Which operators carry a lower bound: 3 electrons in 3 orbitals of the radical cation of allyl chloride with its H5–C1–C2–C3 dihedral at 115°

C₃H₅Cl⁺, the radical cation of allyl chloride (SMILES C=CCCl, with its heavy atoms numbered from the left), turned about its C1–C2 bond so that the dihedral H5–C1–C2–C3 is 115° (from 180°). Bond lengths in Å: C1–C2 1.35; C1–H5 1.08. We keep 3 electrons in 3 localized ROHF/6-31G orbitals of the doublet, and freeze the other 36. Filled in the mean field: 1 = σ(C1–H5). Half filled: 2 = π(C1–C2). Empty: 3 = σ*(C1–H5).

Let a_p and b_p remove an up and a down electron from orbital p, and E_pq = a_p†a_q + b_p†b_q. Then H = Σ h_pq E_pq + ½ Σ (pq|rs) (E_pq E_rs − δ_qr E_ps) is defined by these rounded integrals, with h_pq = h_qp and (pq|rs) = (qp|rs) = (rs|pq). Any others are set to zero. That can drop small repulsion integrals. With that and the rounding, this H is only a model of the active space. Energies are in millihartree.
h11 = −2058, h22 = −1477, h33 = −1141, h12 = 35, h13 = −89
(11|11) = 678, (11|22) = 439, (11|33) = 634, (22|22) = 464, (22|33) = 418, (33|33) = 653
(12|12) = 38, (13|13) = 152, (23|23) = 23
(11|12) = −33, (11|13) = 11, (11|23) = 5, (22|12) = −2, (22|13) = 88, (22|23) = −16, (33|12) = −38, (33|13) = −29, (33|23) = 7
(12|13) = 10, (12|23) = 19, (13|23) = −25

E₀ is the lowest energy of this finite-basis H for 3 electrons with total spin 1/2. ⟨H⟩ is linear in the moments γ_pq = ⟨E_pq⟩ and Γ(pq|rs) = ⟨E_pq E_rs⟩ − δ_qr γ_ps, the spin-free one- and two-electron reduced density matrices (RDMs). As H is real, we can take the state to be real, with γ_pq = γ_qp and Γ(pq|rs) = Γ(rs|pq) = Γ(qp|sr). Minimizing ⟨H⟩ over all values of the moments that meet a chosen set of necessary conditions is a semidefinite program, and gives a lower bound (the variational 2-RDM method, or bootstrap).

Our operators are the excitations E_pq, the triplet excitations M_pq = √6 b_p†a_q, the singlet pairs S_pq = b_q a_p + b_p a_q, the triplet pairs T_pq = √6 a_q a_p, the hole pairs S† and T†, and c_p = √2 a_p and c†. The square roots only clear fractions. Averaging a state over all directions of its spin leaves γ and Γ unchanged, so we always do so, for trial states too. Then γ and Γ determine the averages of our operators' products. Normal ordering gives
⟨M_pq†M_rs⟩ = 3δ_pr γ_qs − Γ(qp|rs) − 2Γ(qs|rp)
⟨S_pq†S_rs⟩ = Γ(pr|qs) + Γ(ps|qr)
For holes, add 2δ_pq w_rs + 2δ_rs w_pq − δ_ps w_rq − δ_rq w_ps to each Γ(pq|rs), where w = δ − γ.

The N-representability conditions that we impose are:
- Sum rules, two for the number of electrons and one for the total spin: R = Σ γ_pp − 3, R_pq = Σ_r Γ(pq|rr) − 2γ_pq and V = Σ Γ(pq|qp) are zero.
- Box bounds: 0 ≤ γ_pp ≤ 2, 0 ≤ Γ(pp|qq) ≤ 4, and any other γ is within ±1 and Γ within ±2.
- ⟨A†A⟩ ≥ 0 for each single operator A above.
- The square O†O has ⟨O†O⟩ ≥ 0 for every real combination O of the operators in a chosen basis, so that their moment matrix ⟨A†B⟩ is positive semidefinite. It has a block for each type of operator, and the constant 1 counts as type E. Complete blocks give the P (S, T), Q (S†, T†) and G (E, M) conditions.

This H is small enough to diagonalize, so we do that first. To make a trial state, we take the main kets of the exact lowest state, and optimize and round their amplitudes. This trial state, which we don't normalize, gives an upper bound. In its kets, pq creates the singlet pair a_p†b_q† + a_q†b_p†, pp creates a_p†b_p†, and a lone p creates a_p†.
ψ = 500|11 2⟩ − 43|33 2⟩ + 13|23 1⟩ − 9|33 1⟩ + 5|13 2⟩ + 4|22 3⟩
Its energy is U ≈ −4089.279, and its correlation energy, counted from its first ket, is 14.3. The orbitals hold 1.98, 1.00 and 0.02 electrons. By the gap we mean U minus the lower bound, and by a gain or loss a rise or fall of the lower bound. We also use E₀ to judge our progress and decide when to stop.

We start with all 43 operators in the basis. The bound is then −4089.702, and the gap is 0.423. Adding the T1 and T2 conditions as well, ⟨O†O + OO†⟩ ≥ 0 for every cubic O, would leave 0.027. The question is which of our operators the bound needs, if we let the gap grow to a limit of about 2.9. Choices are made before rounding, and ties or very near ties are broken arbitrarily. Gains, losses and computed bounds follow from the rounded gaps, so a very small gain or loss shows as zero. Moments, matrix entries, weights and other diagnostics are each rounded from unrounded values, so they can disagree in the last digits, or show as zero when small. Numbers are computed in floating point unless they are called proved. Proved bounds are rounded outwards, and the windows between them come from the printed numbers, as do percentages. By the minimizer we mean the optimal moments, taken near their analytic centre if they aren't unique.

Leaving aside the smallest blocks:
block | operators | gap without it | gap with no other block
E | 10 | 0.423 | 17.53
M | 9 | 2.776 | 7.89
S | 6 | 1.114 | 178.0
S† | 6 | 2.814 | 278.0
T | 3 | 0.423 | 1764
T† | 3 | 0.427 | 1547

The dual solution is a certificate: it writes ⟨H⟩ as the bound plus nonnegative terms, such as weighted squares. A term's slack is its value in ψ, so the slacks add up to the gap and show where the bound, or ψ, falls short. In a tight certificate, an operator's square can therefore have a large weight only if the operator nearly annihilates ψ. A certificate's split into squares isn't unique, so squares that we quote in different places can come from different splits.

These are some of the certificate's main squares:
weight | operator | slack
437 | S13 − 0.13 S23 − 0.07 S33 + … | 0.023
290 | M13 − 0.11 M23 + 0.09 M11 − 0.09 M31 + … | 0.210
52 | T13† + 0.05 T12† + … | 0.120
44 | S22 − 0.14 S23 + 0.1 S33 + … | 0.005
34 | S22† + 0.65 S12† + 0.26 S11† + 0.25 S13† + … | 0.011
16 | S13† + 0.47 S12† − 0.03 S11† + … | 0.016
10 | M33 − 0.76 M11 + 0.12 M12 + 0.03 M23 + … | 0.038
Since S13 takes an electron from the nearly empty σ*(C1–H5), it nearly annihilates ψ, and its square averages to only 0.0004 there.
To see why M13 and M31 go together, note that M13|33 2⟩ = −M31|11 2⟩. These kets have amplitudes −43 and 500 in ψ, so they cancel in M13 − 0.086 M31. Its square averages to 0.0032 in ψ, against 0.047 for M13 alone.
Since T13† puts an electron into the nearly full σ(C1–H5), it nearly annihilates ψ, and its square averages to only 0.0022 there.

Losses from leaving out sum rules instead: the R_pp → 0.007; the other R_pq → 0.000; the spin rules → 0.115; all but R → 0.145.

We first remove the whole of blocks E, T, T†, c and c†, which leaves a gap of 0.427. From here we remove one operator at a time. Removing an operator is like adding an infinite ε to its diagonal entry in the moment matrix. As ε grows, the bound falls at the rate Z, the operator's diagonal entry in the certificate's Gram matrix. But Z shrinks as other operators take over, at first over the range r = −Z/(dZ/dε). So Zr is a rough guide to the loss. It is usually too low, and far too low if the others can't take over fully. One extra solve gives Z and r for every operator, from the interior-point solver's Hessian on the central path at a barrier weight of gap/200. The first time, we try every removal by solving again. After that we try the four with the least Zr, five at random, and those that lost least when last tried. We take the one that loses least, and the tables show it with a random sample of the others that we tried.

With 21 operators left, the gap is 0.427. We try 21 removals, and show 6.
operator | Z | r | Zr | loss
M11 | 17 | 0.0015 | 0.026 | 0.058
M12 | 0.32 | 0.014 | 0.004 | 0.009
M32 | 0.12 | 5.7 | 0.68 | 0.633
S12 | 0.013 | 0.44 | 0.006 | 0.007
S33 | 2.6 | 0.0019 | 0.005 | 0.727
S22† | 38 | 0.0019 | 0.072 | 3.02
We remove S12, which takes a singlet pair from σ(C1–H5) and π(C1–C2).
The new minimizer has Γ(12|22) = −0.007 (0.000 in ψ; coefficient −4 in ⟨H⟩, counting every term with this moment). For A = S22, B = S13 and C = S12,
⟨A†A⟩ = 2Γ(22|22) = 0.00018
⟨A†B⟩ = 2Γ(12|32) = 0.00013, ⟨B†B⟩ = Γ(11|33) + Γ(13|31) = 0.0003
⟨A†C⟩ = 2Γ(12|22) = −0.0149, ⟨B†C⟩ = Γ(11|23) + Γ(12|31) = 0.000, ⟨C†C⟩ = Γ(11|22) + Γ(12|21) = 0.99
So O = A − 0.3B + 0.015C has ⟨O†O⟩ = −0.00010, against 0.00033 in ψ.

With 20 operators left, the gap is 0.434. We try 8 removals, and show 7.
operator | Z | r | Zr | loss
M12 | 0.38 | 0.012 | 0.005 | 0.008
M22 | 0.35 | 19 | 6.7 | 4.00
M31 | 2.2 | 38 | 84 | 4.62
S11 | 0.021 | 0.47 | 0.010 | 0.019
S13† | 69 | 0.00024 | 0.017 | 0.011
S22† | 41 | 0.0027 | 0.11 | 3.09
S33† | 0.029 | 0.40 | 0.012 | 0.031
We remove M12, which moves an electron from π(C1–C2) to σ(C1–H5) and flips its spin.
The new minimizer has Γ(33|33) = 0.0167 (0.0153 in ψ). For A = M33, B = M12, C = M13 and D = M23,
⟨A†A⟩ = 3γ33 − 3Γ(33|33) = 0.000262
⟨A†B⟩ = −Γ(12|33) − 2Γ(13|32) = −0.00238, ⟨B†B⟩ = 3γ22 − 2Γ(11|22) − Γ(12|21) = 0.0296
⟨A†C⟩ = −3Γ(13|33) = −0.00262, ⟨B†C⟩ = 3γ23 − 2Γ(11|23) − Γ(12|31) = 0.0012, ⟨C†C⟩ = 3γ33 − 2Γ(11|33) − Γ(13|31) = 0.050
⟨A†D⟩ = −3Γ(23|33) = −0.00060, ⟨B†D⟩ = −3Γ(12|32) = −0.0001, ⟨C†D⟩ = −2Γ(12|33) − Γ(13|32) = −0.003, ⟨D†D⟩ = 3γ33 − 2Γ(22|33) − Γ(23|32) = 0.021
So O = A + 0.1B + 0.05C + 0.04D has ⟨O†O⟩ = −0.000070, against 0.0034 in ψ.

With 19 operators left, the gap is 0.442. We try 8 removals, and show 6.
operator | Z | r | Zr | loss
M22 | 0.35 | 19 | 6.7 | 4.03
M32 | 0.12 | 7.9 | 0.95 | 1.836
M33 | 15 | 0.0011 | 0.017 | 0.025
S11 | 0.026 | 0.50 | 0.013 | 0.027
S13† | 85 | 0.00040 | 0.034 | 0.016
S33† | 0.024 | 0.56 | 0.013 | 0.033
We remove S13†, which puts a singlet pair into σ(C1–H5) and σ*(C1–H5).
The new minimizer has Γ(12|31) = −0.0020 (0.0001 in ψ; coefficient 20 in ⟨H⟩) and Γ(11|33) = 0.0005 (0.0017 in ψ). For A = S13†, B = S12† and C = S33†,
⟨A†A⟩ = 2 − γ11 − γ33 + Γ(11|33) + Γ(13|31) = 0.00018
⟨A†B⟩ = −γ23 + Γ(11|23) + Γ(12|31) = −0.0016, ⟨B†B⟩ = 2 − γ11 − γ22 + Γ(11|22) + Γ(12|21) = 0.0037
⟨A†C⟩ = −2γ13 + 2Γ(13|33) = 0.017, ⟨B†C⟩ = 2Γ(13|23) = 0.04, ⟨C†C⟩ = 4 − 4γ33 + 2Γ(33|33) = 3.97
So O = A + 0.4B − 0.01C has ⟨O†O⟩ = −0.00077, against 0.00094 in ψ.

With 18 operators left, the gap is 0.458. We try 11 removals, and show 5.
operator | Z | r | Zr | loss
M22 | 0.35 | 20 | 7.0 | 4.14
S11 | 0.027 | 0.49 | 0.013 | 0.025
S13 | 358 | 0.0025 | 0.90 | 37.5
S22 | 53 | 0.0018 | 0.10 | 38.2
S23† | 0.068 | 0.67 | 0.046 | 0.082
We remove S11, which takes a singlet pair from σ(C1–H5). That makes M13 matter more: its loss rises from 32.6 to 51.1.
The new minimizer has Γ(23|23) = −0.00105 (0.0000 in ψ; coefficient 23 in ⟨H⟩), Γ(11|11) = 1.98, Γ(12|12) = −0.0005, Γ(13|13) = −0.171, Γ(22|22) = 0.00013 and Γ(33|33) = 0.0168. For O = S22 + 0.5 S33 + 0.04 S11,
⟨O†O⟩ = 2Γ(22|22) + 0.5Γ(33|33) + 0.0032Γ(11|11) + 2Γ(23|23) + 0.16Γ(12|12) + 0.08Γ(13|13) = 0.00026 + 0.00840 + 0.00634 − 0.00210 − 0.00008 − 0.01368 = −0.00086, against 0.00061 in ψ.

With 17 operators left, the gap is 0.483. We try 9 removals, and show 5.
operator | Z | r | Zr | loss
S23 | 9.2 | 0.037 | 0.34 | 4.54
S33 | 1.4 | 0.089 | 0.12 | 0.993
S12† | 19 | 0.039 | 0.74 | 64.8
S23† | 0.11 | 1.0 | 0.11 | 0.167
S33† | 0.030 | 0.47 | 0.014 | 0.049
We remove S33†, which puts a singlet pair into σ*(C1–H5). That makes M31 matter more: its loss rises from 12.69 to 291.1.
The new minimizer has Γ(12|12) = −0.0034 (0.0000 in ψ; coefficient 38 in ⟨H⟩). For A = S22†, B = S11† and C = S33†,
⟨A†A⟩ = 4 − 4γ22 + 2Γ(22|22) = 0.002
⟨A†B⟩ = 2Γ(12|12) = −0.0069, ⟨B†B⟩ = 4 − 4γ11 + 2Γ(11|11) = 0.033
⟨A†C⟩ = 2Γ(23|23) = −0.002, ⟨B†C⟩ = 2Γ(13|13) = −0.345, ⟨C†C⟩ = 4 − 4γ33 + 2Γ(33|33) = 3.97
So O = A + 0.9B + 0.08C has ⟨O†O⟩ = −0.0083, against 0.0015 in ψ.

With 16 operators left, the gap is 0.532. We try 8 removals, and show 5.
operator | Z | r | Zr | loss
M11 | 21 | 0.0069 | 0.14 | 108.0
M22 | 0.34 | 32 | 11 | 5.34
M32 | 0.10 | 13 | 1.3 | 2.190
M33 | 21 | 0.0023 | 0.048 | 1.355
S23† | 0.11 | 1.1 | 0.12 | 0.235
We remove S23†, which puts a singlet pair into π(C1–C2) and σ*(C1–H5). That makes M32 matter more: its loss rises from 2.190 to 3.30.
The new minimizer has Γ(12|22) = −0.013 (0.000 in ψ; coefficient −4 in ⟨H⟩). For A = S12†, B = S22† and C = S23†,
⟨A†A⟩ = 2 − γ11 − γ22 + Γ(11|22) + Γ(12|21) = 0.001
⟨A†B⟩ = −2γ12 + 2Γ(12|22) = −0.001, ⟨B†B⟩ = 4 − 4γ22 + 2Γ(22|22) = 0.003
⟨A†C⟩ = −γ13 + Γ(12|23) + Γ(13|22) = −0.07, ⟨B†C⟩ = −2γ23 + 2Γ(22|23) = −0.07, ⟨C†C⟩ = 2 − γ22 − γ33 + Γ(22|33) + Γ(23|32) = 1.00
So O = A + 0.9B + 0.1C has ⟨O†O⟩ = −0.015, against 0.0068 in ψ.

With 15 operators left, the gap is 0.767. We try 12 removals, and show 8.
operator | Z | r | Zr | loss
M21 | 0.043 | 50 | 2.2 | 42.5
M23 | 3.6 | 0.063 | 0.23 | 3.80
M32 | 0.18 | 24 | 4.3 | 3.30
M33 | 31 | 0.048 | 1.5 | 1.370
S13 | 308 | 0.0045 | 1.4 | 38.6
S22 | 51 | 0.0039 | 0.20 | 40.2
S33 | 2.1 | 0.065 | 0.14 | 1.718
S11† | 2.3 | 0.10 | 0.23 | 75.9
We remove M33, which flips the spin in σ*(C1–H5).
The new minimizer has γ13 = 0.13 (−0.01 in ψ; coefficient −178 in ⟨H⟩), Γ(33|33) = 0.024 (0.015 in ψ), γ11 = 1.98, γ33 = 0.024, Γ(11|33) = 0.008, Γ(13|13) = −0.19, Γ(13|31) = −0.01 and Γ(13|33) = 0.004. For O = M33 + 0.7 M13 − 0.1 M31,
⟨O†O⟩ = [3γ33 − 3Γ(33|33)] + 0.49[3γ33 − 2Γ(11|33) − Γ(13|31)] + 0.01[3γ11 − 2Γ(11|33) − Γ(13|31)] − 4.2Γ(13|33) − 0.2[3γ13 − 3Γ(13|33)] + 0.42Γ(13|13) = 0.000 + 0.032 + 0.059 − 0.017 − 0.076 − 0.080 = −0.082, against 0.016 in ψ.

Every removal that we try now would take the gap past our limit, so we stop. A check of all the removals shows that the cheapest, of M32, would raise it to 5.95. We end with these 14 operators, for which the bound is −4091.416 and the gap is 2.137:
Block M: all but M12 and M33
Block S: all but S11 and S12
Block S†: S11†, S12†, S22†

Losses don't add. Two operators that can stand in for each other lose more together than the sum, and two that need each other lose less. We try a random 40 of the 71 pairs that share an orbital or a block. These are the three that lose most relative to the sum, the two that lose least, and three more at random:
A | B | without A | without B | without both
M13 | M23 | 472 | 4.60 | 645
M13 | M31 | 472 | 289.6 | 578
M22 | M23 | 22.64 | 4.60 | 79.5
M22 | S23 | 22.64 | 48.8 | 115.8
M23 | S22 | 4.60 | 50.5 | 98.1
S13 | S23 | 226.7 | 48.8 | 235.6
S13 | S11† | 226.7 | 75.9 | 363
S22 | S23 | 50.5 | 48.8 | 69.1

For comparison, a greedy search upwards from an empty basis picks these, with the gap after each: S11, S13, S23 and S33 → 821; S12 → 465; S22 → 178.0; M11 and M13 → 81.8; M12 → 34.4; M23 → 15.04; M31 → 11.79; M22 → 8.98; M21 → 5.20; M32 → 4.09.

For a proof in whole numbers, we take the conditions that we chose, and leave out operators or split blocks wherever that loses little. We then search for whole numbers near their sum-of-squares certificate for 400⟨H⟩, by lattice reduction and simulated annealing, having found nothing good enough for 4⟨H⟩, 10⟨H⟩, 20⟨H⟩, 40⟨H⟩ or 100⟨H⟩. Each Gram matrix Z below is given by its lower triangle. It is positive semidefinite, since in Gaussian elimination every pivot is positive, and so Σ Z_AB ⟨A†B⟩ ≥ 0.

M13: 112761
M11: 9067 12215
M31: −10133 −33 964
M23: −3440 −2356 170 590
M22: −4218 −266 384 108 159
M32: 3163 302 −281 −106 −118 89
M21: −1333 −281 108 68 49 −38 19
Pivots: 112761, 11486, 0.21, 81, 0.11, 0.04, 0.10

S13: 166421
S22: 3743 23274
S33: −21551 2141 3147
S23: −13721 −3296 1319 1775
Pivots: 166421, 23190, 59, 16

S22†: 10979
S12†: 4134 6051
S11†: 3800 −2561 4889
Pivots: 10979, 4494, 28

Single squares, with |O|² = O†O: 11934|M33|²
Sum rules: −520297 R + 158415 R11 − 17842 R12 + 63004 R13 + 10640 R22 + 324 R23 + 155979 R33 + 4052 V
Subtract the averages of all these from 400⟨H⟩. For example, these coefficients of 400⟨H⟩ split as follows:
γ13: −71200 = 54810 (M) − 126008 (sum rules) − 2 (remainder)
Γ(12|21): 15200 = 1045 (M) + 6051 (S†) + 8104 (sum rules)
Γ(12|23): 15200 = 15200 (M)
Γ(13|13): 60800 = 60798 (M) + 2 (remainder)
Γ(13|22): 70400 = 7396 (M) + 63004 (sum rules)
The remainder is −1636465 − 60γ11 − 2γ13 + 235Γ(11|33) + 2Γ(12|13) + 2Γ(13|13) − 2Γ(13|23) + 10079Γ(22|22) + 164Γ(22|33) + 77Γ(33|33), which by the box bounds is at least −1636599.
So E₀ ≥ −1636599/400. The computed bound was −4091.416, so this shorter proof gives up 0.082.

With the trial state, we have proved −4091.498 ≤ E₀ ≤ −4089.279, a window of 2.219, or 16% of ψ's correlation energy. Our earlier diagonalization gave E₀ ≈ −4089.306, so the lower bound is off by 2.192 and the upper by 0.027.